How densely can bosons fill a Landau level with some angular momenta forbidden?

Bosons with three flavours occupy one Landau level of the infinite plane, with magnetic length 1, and m is a pair's relative angular momentum. We bound the greatest filling ν, in particles per flux quantum, at which (a) no pair has m = 0; (b) no pair has m = 0, 1 or 3; (c) no pair has m = 0, 1, 2 or 4.

Ceilings on ν are rounded up, and ratios come from the printed numbers.

The guiding centres Rⱼ have a structure factor s = ⟨|Σⱼ exp(ik·Rⱼ)|²⟩/N ≥ 0, averaged over angles and without the mean density's peak. Write x = k² and [f] = ∫s f exp(−x/2) dx. A particle has on average aₘ = 2ν − 2(−1)ᵐ + [Lₘ] ≥ 0 partners of relative angular momentum m, with Laguerre's Lₘ(x). Swapping a pair's flavours gives (−1)ᵐ, so the SU(3) generators' structure factor, also nonnegative, has moments [Lₘ]′ = 16/3 + (2/3)aₘ for even m and −16/3 − (4/3)aₘ for odd m. A nonnegative function has a nonnegative moment, and adding amplitudes until only ν is left caps ν. Interval arithmetic proves each inequality for all x ≥ 0.

(a) a₀ = 0. Halperin's state, with powers 2 (like) and 1 (unlike), reaches ν = 3/4.
W = L₀ ≥ 0

So 0 ≤ [W] = 2 − 2ν, and ν ≤ 1.0000.

(b) a₀ = a₁ = a₃ = 0. Laughlin's Π(zᵢ − zⱼ)², in one flavour, reaches ν = 1/2.
W = 0.86L₀ + 0.15L₁ − 0.02L₃ = 0.99 − 0.09x − 0.06x²/2 + 0.02x³/6 ≥ 0

x | 0.5 | 1 | 2 | 4.8 | 7.4 | 10 | 15
W | 0.938 | 0.873 | 0.717 | 0.235 | 0.032 | 0.423 | 4.140

So 0 ≤ [W] = 1.46 − 1.98ν, and ν ≤ 0.7374.

(c) a₀ = a₁ = a₂ = a₄ = 0. Halperin's state, with powers 6 (like) and 5 (unlike), reaches ν = 3/16.
W = 0.518L₀ + (373/1500)L₁ + (101/600)L₂ + (193/3000)L₄ = 1499/1500 − (316/375)x + (1663/3000)x²/2 − (193/750)x³/6 + (193/3000)x⁴/24 ≥ 0
Y = 0.003L₀ − 0.001L₁ + 0.001L₂ + 0.001L₄ = 0.004 − 0.005x + 0.007x²/2 − 0.004x³/6 + 0.001x⁴/24 ≥ 0

x | 0.5 | 1 | 1.4 | 2 | 4 | 8 | 15
W | 0.642 | 0.394 | 0.255 | 0.122 | 0.005 | 1.017 | 41.67
Y | 0.002 | 0.002 | 0.002 | 0.003 | 0.008 | 0.017 | 0.576

So 0 ≤ [W] + [Y]′ = 1.036 − (1499/750)ν, and ν ≤ 0.5184.

Optimized ceilings on ν follow, first from the pair constraints up to a given m, and last with one group of them left out.

Constraints | (a) | (b) | (c) | Time
m ≤ 1 | 1.0000 | – | – | 0.01 s
m ≤ 3 | 1.0000 | 0.7288 | – | 0.03 s
m ≤ 4 | – | – | 0.5001 | 0.02 s
m ≤ 5 | 1.0000 | 0.6961 | 0.5001 | 0.04 s
m ≤ 7 | 0.9976 | 0.6948 | 0.4785 | 0.06 s
m ≤ 11 | 0.9951 | 0.6935 | 0.4771 | 0.09 s
m ≤ 15 | 0.9950 | 0.6923 | 0.4699 | 0.1 s
m ≤ 19 | 0.9949 | 0.6922 | 0.4631 | 0.1 s
m ≤ 19 without aₘ ≥ 0 | 0.9996 | 0.7288 | 0.4979 | –
m ≤ 19 without the flavour channel | 1.0001 | 0.6922 | 0.4771 | –

So the greatest filling lies (a) between 3/4 and 0.9949, a ratio of 1.33; (b) between 1/2 and 0.6922, a ratio of 1.38; (c) between 3/16 and 0.4631, a ratio of 2.47. With pair constraints alone, the relaxations' optima begin with these uncertified amplitudes, where 0 means under 0.0005:

m | 0 | 1 | 2 | 3 | 4 | 5 | 6 | 7 | 8 | 9
(a) aₘ | 0 | 3.85 | 0.78 | 1.57 | 4.21 | 0 | 2.41 | 0 | 6.97 | 0
(b) aₘ | 0 | 0 | 5.52 | 0 | 0 | 0 | 0 | 5.12 | 4.58 | 0
(c) aₘ | 0 | 0 | 0 | 4.44 | 0 | 0.71 | 0.44 | 0 | 1.70 | 0